Periodic minorants for the fluxonium potential 0.25φ² − 2 cos φ

A Josephson junction shunted by an inductor, at zero flux, has H = 4n² + V in units of its charging energy, with V = 0.25φ² − 2 cos φ. Here n = −i d/dφ, and φ runs over the whole line. Bound the two lowest levels, E₀ and E₁.

Bounds, including those on π² and E₁ − E₀, are rounded outwards (lower ones down, upper ones up). Gaps come from the printed numbers.

Replacing the cosine by −2 leaves an oscillator of frequency 2, so E₀ ≥ −1.00 and E₁ ≥ 1.00. To do better, take a whole number M, put z = cos(φ/M), and keep the first J of the positive terms in φ² = M²[2(1 − z) + (1/3)(1 − z)² + (4/45)(1 − z)³ + …], for |φ| ≤ πM. Neumann cuts at ±πM only lower the levels, so in each parity the lesser of the inner level and the least V outside is a lower bound. With M = 3, V > 20.05 outside, as π² > 9.8, and J = 1 gives V ≥ −8z³ + 1.5z + 4.5 inside. The inner problem's lowest even and odd states ψ have the sign of a factor G, so μₜ = ∫zᵗGψ dφ are moments of a positive measure (Handy and Bessis). Write (H − E)Gh(z) = GR, with primes for d/dz. Then ∫GRψ dφ = 0 is their recursion.
For E₀, with G = 1 and μ₀ = 1:
  R = ((4/9)z² − 4/9)h″ + (4/9)zh′ + (−8z³ + 1.5z + 4.5 − E)h
  −8μₜ₊₃ + 1.5μₜ₊₁ + [(1/18)(8t² + 81) − E]μₜ − (4/9)t(t − 1)μₜ₋₂ = 0
  μ₃ = (9 − 2E + 3μ₁)/16
  μ₄ = (89μ₁ − 18Eμ₁ + 27μ₂)/144
  μ₅ = (−13 − 54E + 81μ₁ + 1808μ₂ − 288Eμ₂)/2304
At E = −0.2,
  h = z⁵ − z³ + z² − 0.4z + 0.28
  h′ = 5z⁴ − 3z² + 2z − 0.4
  h″ = 20z³ − 6z + 2
  R = −8z⁸ + 9.5z⁶ + (703/90)z⁵ + 1.7z⁴ − (4124/225)z³ + (529/90)z² + (463/450)z + 961/2250
R is positive for −1 < z < 1. As h > 0 too, the local energy E + R/h exceeds E, and E₀ > −0.2 (Barta).
For E₁, with G = sin(φ/6) and μ₀ = 1:
  R = ((4/9)z² − 4/9)h″ + ((8/9)z + 4/9)h′ + (−8z³ + 1.5z + 83/18 − E)h
  −8μₜ₊₃ + 1.5μₜ₊₁ + [(1/18)(8t² + 8t + 83) − E]μₜ + (4/9)tμₜ₋₁ − (4/9)t(t − 1)μₜ₋₂ = 0
  μ₃ = (83 − 18E + 27μ₁)/144
  μ₄ = (8 + 99μ₁ − 18Eμ₁ + 27μ₂)/144
  μ₅ = (−7 − 54E + 337μ₁ + 2096μ₂ − 288Eμ₂)/2304
At E = 3.3,
  h = z⁷ + z⁶ + 0.6z⁴ + z³ + 0.7z² + 0.5z + 0.35
  h′ = 7z⁶ + 6z⁵ + 2.4z³ + 3z² + 1.4z + 0.5
  h″ = 42z⁵ + 30z⁴ + 7.2z² + 6z + 1.4
  R = −8z¹⁰ − 8z⁹ + 1.5z⁸ + 22.9z⁷ + (679/45)z⁶ − 20.7z⁵ − (1457/150)z⁴ + (1073/180)z³ + (1501/900)z² − (151/360)z + 53/900
R is positive for −1 < z < 1, with minimum 0.014 at z ≈ 0.691. Also h > 0, so E₁ > 3.3.

The table has the best bounds found for other M and J too, each with an exactly checked h. Diagonalization guides the choice of M, E and the highest moment, and the times leave out the lower orders run first. The gap is from E₀'s lower bound to its best upper bound, which is given below, relative to E₁ − E₀ ≈ 3.51.

M | J | highest moment in either parity | E₀ ≥ | E₁ ≥ | gap | seconds
3 | 1 | 16 | 0.0128 | 3.43 | 0.0028 | 0.2
3 | 2 | 16 | 0.02174 | 3.520 | 2.7×10⁻⁴ | 0.2
4 | 1 | 20 | 0.0171 | 3.483 | 0.0016 | 0.4
4 | 3 | 24 | 0.022646 | 3.53604 | 9.0×10⁻⁶ | 0.6
5 | 4 | 32 | 0.02267663 | 3.536908 | 2.5×10⁻⁷ | 1
6 | 8 | 40 | 0.02267676 | 3.536948066 | 2.1×10⁻⁷ | 2

For M = 4 and J = 3 the potential is (−720z⁴ − 16z³ + 828z² − 528z + 346)/45. Moments up to z⁴, z⁸, z¹², z¹⁶, z²⁰ and z²⁴ give E₀ ≥ −2.1, −0.33, 0.002, 0.02211, 0.022637 and 0.022646.

From above, a Gaussian of variance v, and φ times it, have the energies
  1/v + 0.25v − 2 exp(−0.5v)
  3/v + 0.75v − 2(1 − v) exp(−0.5v)

oscillator states of each parity | v | E₀ ≤ | E₁ ≤
1 | 1 | 0.037 | 3.76
4 | 1 | 0.02283 | 3.5435
12 | 1 | 0.02267751 | 3.536948091
45 | 0.8 | 0.02267751 | 3.536948090

So the best bounds put the transition energy E₁ − E₀ in [3.514270556, 3.514271330].